Exactly solvable pieces for the spin-1/2 Heisenberg model on a bond-depleted face-centred cubic lattice, J = (1, 1/2, 1)

Spins 1/2 sit on an infinite face-centred cubic lattice with 1/3 of its bonds removed. Its 3D cell has four sites (A1, A2, B1, B2), and B1(0,1,0) is B1 shifted by (0,1,0) cells. Each cell's 16 bonds form three symmetry classes:
class 1, J₁ = 1: A1–B1, A1–B1(0,1,0), A1–B2, A1–B2(−1,0,0), A2–B1, A2–B1(0,1,0), A2–B2, A2–B2(−1,0,0) (making sheets)
class 2, J₂ = 1/2: A1–A2(0,0,−1), A1–A2(−1,0,−1), A1–A2(0,1,−1), A1–A2(−1,1,−1) (making sheets)
class 3, J₃ = 1: B1–B2, B1–B2(−1,0,0), B1–B2(0,−1,0), B1–B2(−1,−1,0) (making sheets)
H = Σ J Sᵢ·Sⱼ counts each bond once, with ħ = 1. Bound the ground-state energy per site, e.

Decimal bounds are rounded outwards (lower ones down, upper ones up). Gaps and percentages come from the printed numbers.

Let cₖ be the mean of ⟨S·S⟩ over class k. The classes have 2, 1 and 1 bonds per site, so e = 2c₁ + (1/2)c₂ + c₃. An operator inequality on a small piece, averaged over its symmetry copies, constrains c₁, c₂ and c₃ in any state. Minimizing e under such constraints gives a lower bound. A piece's sites are numbered as listed, and a sum of spins shares its letter with its quantum number.

Single bonds allow −3/4 ≤ c₁, c₂, c₃ ≤ 1/4, so e ≥ −21/8, with the optimum c = (−3/4, −3/4, −3/4).

Stars.
(a) On the four-arm star {A1, B1, B2, B1(0,1,0), B2(−1,0,0)}, K = S₂+S₃+S₄+S₅ and T = S₁+K give S₁·K = (1/2)T(T+1) − (1/2)K(K+1) − 3/8, with minimum −3/2 at (K, T) = (2, 3/2) (next −1 at (1, 1/2), then 0 at (0, 1/2)). Its four bonds of class 1 give 4c₁ ≥ −3/2, which the last optimum's −3 violates.
(b) On the eight-arm star {A1, B1, B2, A2(0,0,−1), B1(0,1,0), B2(−1,0,0), A2(−1,0,−1), A2(0,1,−1), A2(−1,1,−1)}, K = S₂+…+S₉ and T = S₁+K give S₁·K = (1/2)T(T+1) − (1/2)K(K+1) − 3/8, with minimum −5/2 at (K, T) = (4, 7/2) (next −2 at (3, 5/2), then −3/2 at (2, 3/2)). Its bonds 1–2, 1–3, 1–5, 1–6 (class 1) and 1–4, 1–7, 1–8, 1–9 (class 2) give 4c₁ + 4c₂ ≥ −5/2, which the last optimum's −6 violates.
(c) The eight-arm star {B1, A1, A2, B2, A1(0,−1,0), A2(0,−1,0), B2(−1,0,0), B2(0,−1,0), B2(−1,−1,0)} has the levels of (b). Its bonds 1–2, 1–3, 1–5, 1–6 (class 1) and 1–4, 1–7, 1–8, 1–9 (class 3) give 4c₁ + 4c₃ ≥ −5/2, which the last optimum's −6 violates.
By (a), (b) and (c), e = (1/8)(4c₁) + (1/8)(4c₁ + 4c₂) + (1/4)(4c₁ + 4c₃) ≥ −3/16 − 5/16 − 5/8 = −9/8, now at c = (−3/8, −1/4, −1/4).

Simplices.
(d) On the triangle {A2, B1, B2}, T = S₁+S₂+S₃ gives S₁·S₂ + S₁·S₃ + S₂·S₃ = (1/2)T(T+1) − 9/8, with minimum −3/4 at T = 1/2 (next 3/4 at 3/2). Its bonds 1–2, 1–3 (class 1) and 2–3 (class 3) give 2c₁ + c₃ ≥ −3/4, which the last optimum's −1 violates.
The new optimum also rests on a piece of an earlier kind.
(e) The four-arm star {A1, A2(0,0,−1), A2(−1,0,−1), A2(0,1,−1), A2(−1,1,−1)} has the levels of (a). Its four bonds of class 2 give 4c₂ ≥ −3/2, which the last optimum's −1 satisfies.
By (e) and (d), e = (1/8)(4c₂) + (2c₁ + c₃) ≥ −3/16 − 3/4 = −15/16, now at c = (−3/16, −3/8, −3/8).

Complete multipartite pieces gain nothing, as c = (−1/4, −3/8, −1/4) has the same energy and satisfies the earlier ones and all 9 inequalities kept for these pieces, which aren't listed here.

Pieces with weighted inner bonds.
(f) On the 9-site piece {A1, A2(0,0,−1), A2(−1,0,−1), A2(0,1,−1), A2(−1,1,−1), B1, B2(−1,0,0), B2, B1(0,1,0)}, K = S₆+S₇, L = S₈+S₉, M = S₂+S₃+S₄+S₅+K+L and T = S₁+M give 2S₁·M + S₈·S₉ + S₆·S₇ = T(T+1) − M(M+1) + (1/2)L(L+1) + (1/2)K(K+1) − 9/4, with minimum −9/2 at (K, L, M, T) = (0, 0, 2, 3/2), (0, 1, 3, 5/2) and (1, 1, 4, 7/2) (next −7/2), up to swapping like groups of sites. Its bonds 1–6, 1–7, 1–8, 1–9 (class 1), 1–2, 1–3, 1–4, 1–5 (class 2) and 6–7, 8–9 (class 3), counted with their weights, give 8c₁ + 8c₂ + 2c₃ ≥ −9/2, which the last optimum's −11/2 violates.
(g) On the four-triangle windmill {B1, A1, B2(−1,0,0), A2, B2, A1(0,−1,0), B2(−1,−1,0), A2(0,−1,0), B2(0,−1,0)}, K = S₂+S₃, L = S₄+S₅, M = S₆+S₇, N = S₈+S₉, P = K+L+M+N and T = S₁+P give 2S₁·P + S₈·S₉ + S₆·S₇ + S₄·S₅ + S₂·S₃ = T(T+1) − P(P+1) + (1/2)N(N+1) + (1/2)M(M+1) + (1/2)L(L+1) + (1/2)K(K+1) − 15/4, with minimum −4 at (K, L, M, N, P, T) = (0, 0, 0, 1, 1, 1/2), (0, 0, 1, 1, 2, 3/2), (0, 1, 1, 1, 3, 5/2) and (1, 1, 1, 1, 4, 7/2) (next −3), up to swapping like groups of sites. Its eight class-1 and four class-3 bonds, counted with their weights, give 12c₁ + 8c₃ ≥ −4, which the last optimum's −5 violates.
(h) On the 9-site piece {B1, A1, A2, B2, B2(−1,0,0), A1(0,−1,0), A2(0,−1,0), B2(0,−1,0), B2(−1,−1,0)}, K = S₂+S₃, L = S₄+S₅, M = K+L, N = S₆+S₇, P = S₈+S₉, Q = N+P, R = M+Q and T = S₁+R give 2S₁·R + N·P + K·L = T(T+1) − R(R+1) + (1/2)Q(Q+1) − (1/2)P(P+1) − (1/2)N(N+1) + (1/2)M(M+1) − (1/2)L(L+1) − (1/2)K(K+1) − 3/4, with minimum −5 at (K, L, M, N, P, Q, R, T) = (1, 1, 0, 1, 1, 1, 1, 1/2) and (1, 1, 1, 1, 1, 1, 2, 3/2) (next −4), up to swapping like groups of sites. Its twelve class-1 and four class-3 bonds, counted with their weights, give 16c₁ + 8c₃ ≥ −5, which the last optimum's −6 violates.
By (f), (g) and (h), e = (1/16)(8c₁ + 8c₂ + 2c₃) + (1/16)(12c₁ + 8c₃) + (3/64)(16c₁ + 8c₃) ≥ −9/32 − 1/4 − 15/64 = −49/64, now at c = (−1/4, −9/32, −1/8).

Trial states give upper bounds.
Point the spins in a plane, with A1 at 0°, A2 at 0°, B1 at 120°, B2 at 240°, and turn them by 0°, 0° and 180° per cell along the three axes. Then c₁ = (1/4)cos 120°, c₂ = (1/4)cos 180° and c₃ = (1/4)cos 120°, so e ≤ −1/2 = −0.5.
Put A2 and B2 down and A1 and B1 up in every cell. Then 4 of 8, 4 of 4 and 4 of 4 bonds are antiparallel, so c = (0, −1/4, −1/4) and e ≤ −3/8 = −0.375.
On each antiparallel bond, with i up and j down, now apply exp(−2iθ SˣᵢSʸⱼ), and write s = sin θ, u = cos θ. These gates commute, and a partner of spin S shortens a site's mean spin by u^(2S). Summing 2S over a site's partners gives m = 6. With g = uᵐ⁻¹, a gated bond's ⟨S·S⟩ is multiplied by gᵢgⱼ + s(gᵢ + gⱼ), and any other's by u^(2S) for each partner that its ends don't share:
  c₁ = (1/8)u⁸ − (1/8)u¹⁰ − (1/4)su⁵
  c₂ = −(1/4)u¹⁰ − (1/2)su⁵
  c₃ = −(1/4)u¹⁰ − (1/2)su⁵
At s = 0.23, c ≈ (−0.04487, −0.29090, −0.29090) and e ≤ −0.5260.
Or isolate the braced square {B1, B2, A1, A2}, repeated in every cell. Rotation-averaged ground states make all other bonds vanish. On {B1, B2, A1, A2}, K = S₃+S₄ and T = S₁+S₂+K give S₁·S₂ + S₁·K + S₂·K = (1/2)T(T+1) − (1/2)K(K+1) − 3/4, with minimum −7/4 at (K, T) = (1, 0). So e ≤ (−7/4)/4 = −7/16 = −0.4375.

Each row keeps the pieces above it, except in the last column. Gaps run from the exact fractions above to the −0.5260 of the gated state, relative to its magnitude.
pieces added | inequalities kept for these pieces (the strongest for each left side) | e ≥ | gap | e ≥ from these and single bonds
single bonds | 6 | −2.6250 | 399% | −2.6250
stars | 13 | −1.1250 | 114% | −1.1250
simplices | 1 | −0.9375 | 78% | −1.1250
complete multipartite pieces | 9 | −0.9375 | 78% | −1.0000
pieces with weighted inner bonds | 44 | −0.7657 | 46% | −0.7657
The last column also rests on:
  2c₁ + 4c₂ ≥ −5/2, from equal weights on the complete bipartite graph of 2 + 3 sites {A1, A1(1,0,0), B2, A2(0,0,−1), A2(0,1,−1)}
  4c₁ + 4c₃ ≥ −2, from equal weights on the square pyramid {A1, B1, B1(0,1,0), B2, B2(−1,0,0)}
  6c₁ + 2c₃ ≥ −2, from equal weights on the square pyramid {B1, A1, A2, B2, B2(−1,0,0)}
  for simplices, e = (1/2)c₂ + (2c₁ + c₃) ≥ −3/8 − 3/4 = −9/8
  for complete multipartite pieces, e = (1/8)(2c₁ + 4c₂) + (5/32)(4c₁ + 4c₃) + (3/16)(6c₁ + 2c₃) ≥ −5/16 − 5/16 − 3/8 = −1
Of the inequalities kept in all rows together, 56 aren't printed above, as no bound in the table needs them.

So −0.7657 ≤ e ≤ −0.5260. The gated state leaves slack 1.2320 in (f), 1.1344 in (g) and 1.9549 in (h). Multiplied by 1/16, 1/16 and 3/64, that is 32%, 30% and 38% of the gap of 0.2397. With e ≤ −0.5260, single bonds and the lettered inequalities force −0.375 ≤ c₁ ≤ 0.206; −0.375 ≤ c₂ ≤ 0.198.

Varying J₂ alone also uses:
  8c₁ + 8c₂ + 4c₃ ≥ −5, from weights 2 (1–2, 1–3, 1–4, 1–5, 1–6, 1–7, 1–8, 1–9) and 1 (6–8, 6–9, 7–8, 7–9) on the 9-site piece {A1, A2(0,0,−1), A2(−1,0,−1), A2(0,1,−1), A2(−1,1,−1), B1, B1(0,1,0), B2, B2(−1,0,0)}
The bound is then a broken line:
J₂ | optimal c | e ≥
0 to 4/5 | (−1/4, −9/32, −1/8) | −5/8 − (9/32)J₂
4/5 to 2 | (−1/6, −1/3, −1/4) | −7/12 − (1/3)J₂